Relaxation rate of a birth–death process with mate-limited reproduction

A count n = 0, 1, 2, … rises by one at rate b(n) = (n + 1) + n²/(n + 1) (stimulated and spontaneous emission + mate-limited reproduction) and falls by one at rate d(n) = 0.25n(n − 1) + min(n, 1) (pairwise competition + service). Bound the generator's gap Δ, with no cut-off on n.

Bounds are rounded outwards (lower ones down, upper ones up), and the constant B in Hardy's inequality is rounded up. Percentages come from the printed bounds.

For any observable f, the differences f(n+1) − f(n) decay under a tridiagonal matrix whose row n is −d(n), a(n) = b(n) + d(n+1), −b(n+1). Constants drop out, so its lowest level is Δ. A positive trial vector with successive ratios v(n) gives Chen's Barta-type bound Δ ≥ inf κ(n), κ = a(n) − d(n)/v(n−1) − b(n+1)v(n).
With v = 1, κ = (n³ − n² − 10n − 6)/[2(n + 1)(n + 2)] for n ≥ 1, and runs −0.5, −4/3, −11/12, −0.45, 1/30, 11/21, …. Its least value is at n = 1, and gives no bound.

From π(n+1)/π(n) = b(n)/d(n+1), the equilibrium π runs 0.017, 0.017, 0.028, 0.049, 0.076, 0.104, 0.125, 0.132, 0.124, 0.105, 0.081, 0.057, 0.037, 0.022, 0.013, 0.0066, 0.0032, …, with median 7. Hardy's inequality gives Δ ≥ 1/(4B), where B is the largest product of a tail's probability and the resistance Σ1/(πb) between it and the median. From the unrounded π, the largest on each side are 0.0169 × 97.4 for n ≤ 0 and 0.223 × 1.56 for n ≥ 10. So Δ ≥ 1/(4 × 1.65) ≥ 0.151.

To force κ ≥ x, take p(n) = b(n+1)v(n) from the pivots p(n) = a(n) − x − b(n)d(n)/p(n−1):
n | b | d | a | p at x = 0.5, rounded down | at 0.51, up
0 | 1 | 0 | 2 | 1.5 | 1.49
1 | 2.5 | 1 | 4 | 1.833 | 1.813
2 | 13/3 | 1.5 | 41/6 | 2.787 | 2.739
3 | 6.25 | 2.5 | 10.25 | 4.143 | 4.036
4 | 8.2 | 4 | 14.2 | 5.783 | 5.564
5 | 61/6 | 6 | 56/3 | 7.618 | 7.194
6 | 85/7 | 8.5 | 331/14 | 9.594 | 8.786
7 | 14.125 | 11.5 | 29.125 | 11.69 | 10.13
8 | 145/9 | 15 | 316/9 | 13.93 | 10.75
9 | 18.1 | 19 | 41.6 | 16.41 | 9.1
10 | 221/11 | 23.5 | 1069/22 | 19.31 | −3.802
11 | 265/12 | 28.5 | 673/12 | 22.99 | –
12 | 313/13 | 34 | 833/13 | 27.96 | –
13 | 365/14 | 40 | 508/7 | – | –
As p(12) ≥ b(13), continue with v = 1. Then κ(13 + j) − 0.5 ≥ (j³ + 37j² + 442j + 1682)/[2(j + 14)(j + 15)] ≥ 0, so Δ ≥ 0.5. The pivot −3.802 shows that a finite block has a level at or below 0.51, so Δ ≤ 0.51.

The same two tests, with x optimized:
pivots kept | tail v | Δ ≥ | Δ ≤ | width over the best upper bound | seconds
3 | 1 | none | 0.814 | – | 0.1
6 | 1 | none | 0.569 | – | 0.1
9 | 1 | 0.459 | 0.520 | 12% | 0.1
12 | 1 | 0.4993 | 0.5062 | 1.4% | 0.1
15 | 1 | 0.50219 | 0.50292 | 0.15% | 0.1
18 | 1 | 0.502394 | 0.502449 | 0.011% | 0.1
21 | 1 | 0.502405 | 0.502409 | <0.001% | 0.1

So 0.502405 ≤ Δ ≤ 0.502409, a width of under 0.001% of the upper bound. Hardy reaches 30% of that bound. The test function n has ⟨b⟩/Var n ≈ 14.56/9.630, about 3.01 times that bound (uncertified).